How much charge puts FHe¹⁰⁺'s 2pπ level at −12.5?

An electron in ℝ³ has H = −½Δ − λ(9/r_A + 2/r_B) in atomic units, with A and B fixed 0.3 apart. 2pπ is the lowest level with axial angular momentum 1. We enclose the coupling λ at which its energy is −12.5.

Bounds are rounded outwards (lower ones down, upper ones up), and the denominator ⟨P·WP⟩ is rounded down. Gaps come from the printed bounds.

Put ξ = (r_A+r_B)/0.3, η = (r_B−r_A)/0.3 and ψ = (x+iy)e^(−0.75ξ)P(ξ,η), with AB along z. Times 2r_Ar_B, the equation becomes LP = λWP, with W = 3.3ξ + 2.1η ≥ 1.2 and
LP = −(ξ²−1)(P_ξξ − 1.5P_ξ) − 4ξ(P_ξ − 0.75P) − (1−η²)(P_ηη − 0.5625P) + 4ηP_η.
L is symmetric for the weight [(ξ²−1)(1−η²)]e^(−1.5ξ), under which ξ and η are independent, with ⟨ξ⟩ = 13/5, ⟨ξ²⟩ = 119/15, ⟨η²⟩ = 1/5, ⟨η⁴⟩ = 3/35, ⟨η⁶⟩ = 1/21 and ⟨η⁸⟩ = 1/33.

λ is the lowest eigenvalue of this problem, and Temple's bound needs a floor ρ under the second. The values of 1/λ are the eigenvalues of the attraction relative to −½Δ + 12.5. For one charge Z they are (1/5)Z times 1/2 (once), 1/3, 1/4, …, from hydrogen's levels at m = 1. By Weyl's inequality, the sum's second is at most A's second plus B's first. So 1/λ₂ ≤ (9/5)(1/3) + (2/5)(1/2), and ρ = 5/4 will do. Adding the two top ones already gives λ ≥ 10/11.

L acts as
L(1) = 0.5625 + 3ξ − 0.5625η²,
L(η) = 4.5625η + 3ξη − 0.5625η³,
L(η²) = −2 + 10.5625η² + 3ξη² − 0.5625η⁴,
so P = 6 + 3η + η² has LP = 1.375 + 18ξ + 13.6875η + 9ξη + 7.1875η² + 3ξη² − 1.6875η³ − 0.5625η⁴ and WP = 19.8ξ + 12.6η + 9.9ξη + 6.3η² + 3.3ξη² + 2.1η³.
Then ⟨P·LP⟩/⟨P·WP⟩ ≈ 339.4571/361.8514, the mean, is between 0.93811 and 0.93812, so λ ≤ 0.93812. The residual f = LP − 0.94WP is
1.375 − 0.612ξ + 1.8435η − 0.306ξη + 1.2655η² − 0.102ξη² − 3.6615η³ − 0.5625η⁴.
Averaged over η, f² is about 2.694 − 2.040ξ + 0.4191ξ², and its exact coefficients give ⟨f²⟩ ≤ 0.715. The variance is at most ⟨f²/W⟩/⟨P·WP⟩, and W ≥ 1.2 puts that under 0.715/(1.2×361.8514) ≤ 0.00165. Temple's bound, mean − variance/(ρ − mean), is λ ≥ 0.93811 − 0.00165/(5/4 − 0.93812) ≥ 0.9328.

Goerisch's device recovers what W ≥ 1.2 wastes: for any polynomial w, ⟨f²/W⟩ ≤ 2⟨fw⟩ − ⟨Ww²⟩ + ⟨(f−Ww)²⟩/1.2. From 0.596 at w = 0, the best w of degrees (0,1) in ξ and η gives 0.462 (λ ≥ 0.93401), (1,2) gives 0.254 (λ ≥ 0.93585), (1,4) gives 0.150 (λ ≥ 0.93678), (2,6) gives 0.105 (λ ≥ 0.93717) and (4,8) gives 0.0877 (λ ≥ 0.93733).

At w = 0, dropping any term but the 6 from 6 + 3η + η² leaves [0.639, 0.962] without 3η and [0.903, 0.940] without η².

Lehmann's method maximizes Temple's bound over all P of given degrees in ξ and η, still with ρ = 5/4. The small w has the same degrees as P, and the large w, which the gap refers to, one more in ξ and two more in η. Each row raises whichever degree turns out to help more.
degrees | λ ≥ (small w) | λ ≥ (large w) | λ ≤ | gap/λ | time
(0,0) | 0.680 | 0.901 | 0.962 | 6.5% | 2 ms
(0,1) | 0.9140 | 0.9331 | 0.9393 | 0.66% | 3 ms
(0,2) | 0.9344 | 0.9369 | 0.9381 | 0.13% | 5 ms
(1,2) | 0.93683 | 0.93755 | 0.93788 | 0.035% | 10 ms
(1,3) | 0.93742 | 0.93769 | 0.93786 | 0.018% | 20 ms
(2,3) | 0.937731 | 0.937798 | 0.937842 | 0.0047% | 40 ms
(3,3) | 0.937800 | 0.937825 | 0.937840 | 0.0016% | 0.1 s
(4,3) | 0.9378187 | 0.9378330 | 0.9378394 | 0.00068% | 0.1 s
(4,4) | 0.9378312 | 0.9378354 | 0.9378391 | 0.00039% | 0.2 s

By scaling, charges 9 and 2 at the distance 0.3λ have the energy (−12.5)/λ². By the virial theorem, distance times energy falls as they part, so FHe¹⁰⁺ at 0.3 has 2pπ below (−12.5)/0.93784 ≤ −13.32.